Choosing moments to bound the energy of a C₈H₆ hydrocarbon with one triangle and one pentagon in the Pariser–Parr–Pople model

The molecule is C₈H₆, with the SMILES C=C1C=C2C(=C1)C2=C. Its eight carbons, numbered in that order, have one π orbital each, and the nine bonds are 1–2–3–4–5–6, 7–8, 2–6, 4–7 and 5–7. The Hamiltonian is H = −t Σ hᵢⱼ + U Σ nᵢ↑nᵢ↓ + Σ Vᵢⱼ(nᵢ − 1)(nⱼ − 1), where hᵢⱼ = Σσ (c†ᵢσ cⱼσ + h.c.) hops along a bond. Here t = 2.4 eV and U = 11.26 eV. The geometry is idealized as flat, with bonds of 1.4 Å, regular rings and radial bonds from the rings. The last sum has each pair of atoms once. At r Å apart, Vᵢⱼ is Ohno's form U/√(1 + (Ur/14.4)²) rounded to 0.01 eV, which at the shortest distances gives 7.59 eV at 1.40 Å, 5.54 eV at 2.265 Å and 5.14 eV at 2.49 Å.

E₀ is the lowest energy of this finite lattice model with eight π electrons. Which of 10 families of constraints raise a lower bound on it most cheaply?

Bounds are rounded outwards (lower ones down, upper ones up), and in the table of candidates, shares between 1.5% and 2% are rounded down. Unless stated otherwise, gaps and percentages come from the printed numbers.

The Hückel levels are −6.112, −3.743, −1.483, −1.100, 0.481, 3.328, 3.883 and 4.745 eV, so eight free electrons close a shell below a gap of 1.581 eV, at a total of −24.88 eV. With the interaction, the best determinant found, which breaks spin symmetry with |n↑ − n↓| up to 0.65, gives E₀ ≤ −16.480 eV, and a Lanczos vector of spin 0 over 4900 determinants gives E₀ ≤ −17.706 eV. Their difference, 1.226 eV, serves as the correlation energy.

A ground state makes the matrix ⟨A†B⟩ positive semidefinite for A, B in any list of operators, and has ⟨A†(Σnᵢ − 8)⟩ = 0, so the least ⟨H⟩ under these conditions is a lower bound. The first list has 1, cᵢσ, nᵢ, nᵢ↑nᵢ↓, cᵢ↑cᵢ↓, the spins Sᵢ and their adjoints. Averaging over spin rotations and the symmetry (3↔6, 4↔5) leaves 136 unknown moments, and the bound is −24.584 eV. No state has the optimal moments found. They make atom 2 empty, single and double with probabilities p₀ = 0.000, p₁ = 1.000 and p₂ = 0.000, for which Cauchy–Schwarz limits √(⟨h₁₂⟩² + ⟨h₂₃⟩² + ⟨h₂₆⟩²) to √(8p₁)(√p₀ + √p₂) = 0.00, yet they have √(1.569² + 0.843² + 0.843²) = 1.97.

At atom 2 the equations of motion are
  [c₂↑, H] = −2.4c₁↑ − 2.4c₃↑ − 2.4c₆↑ + 11.26n₂↓c₂↑ + φc₂↑,
  [n₂↓c₂↑, H] = 11.26n₂↓c₂↑ + φn₂↓c₂↑ − 2.4(n₂↓c₁↑ − S⁻₂c₁↓ + c†₁↓c₂↑c₂↓) − 2.4(n₂↓c₃↑ − S⁻₂c₃↓ + c†₃↓c₂↑c₂↓) − 2.4(n₂↓c₆↑ − S⁻₂c₆↓ + c†₆↓c₂↑c₂↓),
where φ = 7.59(n₁ − 1) + 7.59(n₃ − 1) + 7.59(n₆ − 1) + 5.54(n₄ − 1) + … is the potential of the other atoms.
They suggest some of these 10 candidates, each taken together with adjoints, spin-rotated images and i ↔ j:
- Hubbard operators: nᵢ↓cᵢ↑ on the 8 atoms
- singlet pairs: cᵢ↑cⱼ↓ − cᵢ↓cⱼ↑ on the 9 bonds
- triplet pairs: cᵢ↑cⱼ↑ on the 9 bonds
- spin-dressed electrons: Sᶻᵢcⱼ↑ + S⁻ᵢcⱼ↓ on the 9 bonds
- charge-dressed electrons: nᵢcⱼ↑ on the 9 bonds
- pair-dressed holes: c†ⱼ↓cᵢ↑cᵢ↓ on the 9 bonds
- spin twists: Sᵢ×Sⱼ on the 9 bonds
- assisted hops: Σσ (nᵢ,−σ − ½)c†ᵢσ cⱼσ on the 9 bonds
- distant spin dressings: Sᶻᵢcₖ↑ + S⁻ᵢcₖ↓ on the 11 pairs i, k two bonds apart
- two-site density matrices: ρ ⪰ 0 on the 9 bonds

Each round tries every candidate left. The table gives the share of the remaining gap that it closes, and in brackets the moments that it adds. Of those that close at least 2% and a third of the round's largest share, the best per added moment is kept. A row ends when its family is kept. We stop after six rounds. Figures for sets whose bounds aren't printed use unrounded values.

candidate | round 1 | round 2 | round 3 | round 4 | round 5 | round 6
Hubbard operators | 55% (52) | 45% (35)
singlet pairs | 31% (63) | 12% (52) | 0% (52) | 0% (52) | 0% (44) | 0% (31)
triplet pairs | 0% (19) | 1.8% (19) | 0% (19) | 0% (19) | 0% (11) | 0% (11)
spin-dressed electrons | 0% (146) | 31% (129) | 19% (184) | 37% (279)
charge-dressed electrons | 39% (145) | 23% (128) | 45% (183)
pair-dressed holes | 31% (134) | 14% (123) | 3% (181) | 26% (279) | 18% (371)
spin twists | 0% (19) | 5% (19) | 0% (19) | 0% (19) | 0.4% (19) | <0.1% (19)
assisted hops | 30% (304) | 18% (287) | 5% (281) | 0.2% (256) | 0.2% (234) | 0.3% (212)
distant spin dressings | 0% (189) | 4% (189) | 10% (232) | 17% (378) | 17% (441) | 16% (535)
two-site density matrices | 25% (17)

round | added | moments | largest block | seconds for the kept set | E₀ ≥ | gap/correlation energy
1 | two-site density matrices | 153 | 12 | 0.2 | −22.890 | 423%
2 | Hubbard operators | 188 | 12 | 0.2 | −20.551 | 232%
3 | charge-dressed electrons | 371 | 23 | 0.3 | −19.264 | 127%
4 | spin-dressed electrons | 650 | 34 | 1.0 | −18.692 | 80%
5 | pair-dressed holes | 1021 | 45 | 2.5 | −18.519 | 66%
6 | distant spin dressings | 1556 | 56 | 5.6 | −18.392 | 56%

The spin-dressed electrons work together with the two-site density matrices: they raise the bound by under 0.001 eV in round 1, but by 1.582 eV in round 2. Once the Hubbard operators are in, the gain from assisted hops falls from 0.914 eV to 0.138 eV. Leaving one family out of the final set multiplies its gap by 1.00 (two-site density matrices), 2.4 (Hubbard operators), 2.9 (charge-dressed electrons), 1.43 (spin-dressed electrons), 1.20 (pair-dressed holes) and 1.19 (distant spin dressings).

Here are some uncertified moments of the optima found, beside the symmetry-averaged trial state's. Some spin correlations are left out.

moment | round 1 | round 2 | round 6 | trial state
⟨n₁⟩ | 0.960 | 0.938 | 0.935 | 0.930
⟨n₂⟩ | 1.027 | 0.977 | 0.978 | 0.969
⟨n₃⟩ | 1.050 | 1.082 | 1.080 | 1.090
⟨n₄⟩ | 0.957 | 0.965 | 0.969 | 0.970
⟨n₇⟩ | 0.978 | 0.959 | 0.959 | 0.959
⟨n₈⟩ | 1.022 | 1.034 | 1.030 | 1.021
⟨n₁↑n₁↓⟩ | 0.046 | 0.076 | 0.114 | 0.105
⟨n₂↑n₂↓⟩ | 0.093 | 0.195 | 0.200 | 0.188
⟨n₃↑n₃↓⟩ | 0.099 | 0.219 | 0.230 | 0.236
⟨n₄↑n₄↓⟩ | 0.054 | 0.165 | 0.190 | 0.186
⟨n₇↑n₇↓⟩ | 0.058 | 0.180 | 0.184 | 0.180
⟨n₈↑n₈↓⟩ | 0.079 | 0.142 | 0.157 | 0.150
⟨h₁₂⟩ | 1.327 | 1.327 | 1.452 | 1.457
⟨h₂₃⟩ | 1.020 | 0.974 | 0.841 | 0.821
⟨h₃₄⟩ | 1.392 | 1.379 | 1.476 | 1.494
⟨h₄₅⟩ | 0.689 | 0.760 | 0.698 | 0.649
⟨h₄₇⟩ | 0.994 | 0.879 | 0.787 | 0.773
⟨h₇₈⟩ | 1.361 | 1.434 | 1.484 | 1.491
⟨S₁·S₂⟩ | – | – | −0.308 | −0.329
⟨S₂·S₃⟩ | – | – | −0.098 | −0.093
⟨S₃·S₄⟩ | – | – | −0.299 | −0.313
⟨S₄·S₅⟩ | – | – | −0.059 | −0.044
⟨S₄·S₇⟩ | – | – | −0.085 | −0.086
⟨S₇·S₈⟩ | – | – | −0.332 | −0.345

With the multipliers checked in interval arithmetic, the families kept give −18.392 ≤ E₀ ≤ −17.706 eV. For the plain Hubbard model on the same graph, in units of t, here is the bracket with the first list and Hubbard operators, and the share of it that one more family closes.

model | Hubbard, U = 1t | Hubbard, U = 2t | Hubbard, U = 4t
E₀ ≤ | −8.498 | −6.962 | −4.769
E₀ ≥ | −8.653 | −7.423 | −5.691
singlet pairs | 0% | 0% | 0%
triplet pairs | 0% | 0% | 0%
spin-dressed electrons | 61% | 62% | 62%
charge-dressed electrons | 27% | 22% | 21%
pair-dressed holes | 16% | 11% | 8%
spin twists | 0% | 0% | 0%
assisted hops | 0% | <0.1% | <0.1%
distant spin dressings | 44% | 38% | 28%
two-site density matrices | <0.1% | 1% | 0.2%